Inner projections for two electrons on a 3-sphere, with truncated Coulomb repulsion

Two electrons on the surface of a 3-sphere in ℝ⁴ have H = −½(∇₁² + ∇₂²) + V, with V = 2/(1 + r) along the chord r, for unit radius. E is the lowest level of symmetry ¹P°, whose states are functions of r times z₁ + z₂.

Bounds are rounded outwards (lower ones down, upper ones up). Gaps come from the printed numbers.

Write the state as f(r) times the free state with orbital momenta 0 and 1. On f, H = 3/2 + K + V, and means ⟨…⟩ have the weight r²(4 − r²)^(3/2) on [0, 2]. Here Krᵏ = ¼k(k + 6) rᵏ − k(k + 1) rᵏ⁻², so Kr² = −6 + 4r² and Kr³ = −12r + (27/4)r³. Its levels are 0, 4, 10, … ⟨Krᵏ⟩ = 0 and ⟨r⟩ = μ = (128/35)/π ≈ 1.164105 give ⟨r²⟩ = 3/2, ⟨r³⟩ = (16/9)μ, ⟨r⁴⟩ = 3, ⟨r⁵⟩ = (128/33)μ, ⟨r⁶⟩ = 7 and ⟨r⁷⟩ = (4096/429)μ.

Schwarz's inequality gives V ≥ |g⟩⟨g|/⟨g²/V⟩ for any g. Choosing g = (K − ε)f makes this weaker repulsion solvable: it lifts as many of K's levels above ε as the quadratic form G = ⟨fg⟩ + ⟨g²/V⟩ has negative directions. Try f = 1, with Kf = 0 and 1/V = (1 + r)/2:
⟨(1 + r)f²⟩ = ⟨1 + r⟩ = 1 + μ.
So G ≈ 1.0821ε² − ε, negative from 0 to 0.924. Hence E − 3/2 ≥ 0.924.

At ε = 0.948, one level must be lifted:
f = 1 + 0.1r² − 0.026r³
g = −1.548 + 0.312r + 0.3052r² − 0.150852r³
⟨fg⟩ ≈ ⟨−1.548 + 0.312r + 0.1504r² − 0.079404r³ + 0.022408r⁴ − 0.0230204r⁵ + 0.00392215r⁶⟩ ≈ −1.13279
⟨g²/V⟩ ≈ ⟨1.19815 + 0.715176r − 0.906754r² − 0.0950363r³ + 0.328249r⁴ − 0.0465323r⁵ − 0.0346619r⁶ + 0.0113782r⁷⟩ ≈ 1.13235.
G ≈ −0.00044 < 0, so E − 3/2 ≥ 0.948. Bazley's projection on 1, 2, 4, 8 and 16 of K's eigenfunctions gives 0.924, 0.9452, 0.94849, 0.948821 and 0.94884123.

Building f from the first n of 1, r², r³, …, with Rayleigh–Ritz in the same, encloses E − 3/2. Gaps are relative to V's shift of this level, about 0.949.
n | lower | upper | gap | time
2 | 0.9452 | 0.9493 | 0.43% | 10 ms
3 | 0.94844 | 0.94887 | 0.045% | 10 ms
4 | 0.948801 | 0.948844 | 0.0045% | 20 ms
6 | 0.94884178 | 0.94884212 | 3.6×10⁻⁵% | 20 ms
8 | 0.9488421094 | 0.9488421117 | 2.4×10⁻⁷% | 40 ms
So 2.4488421094 ≤ E ≤ 2.4488421117.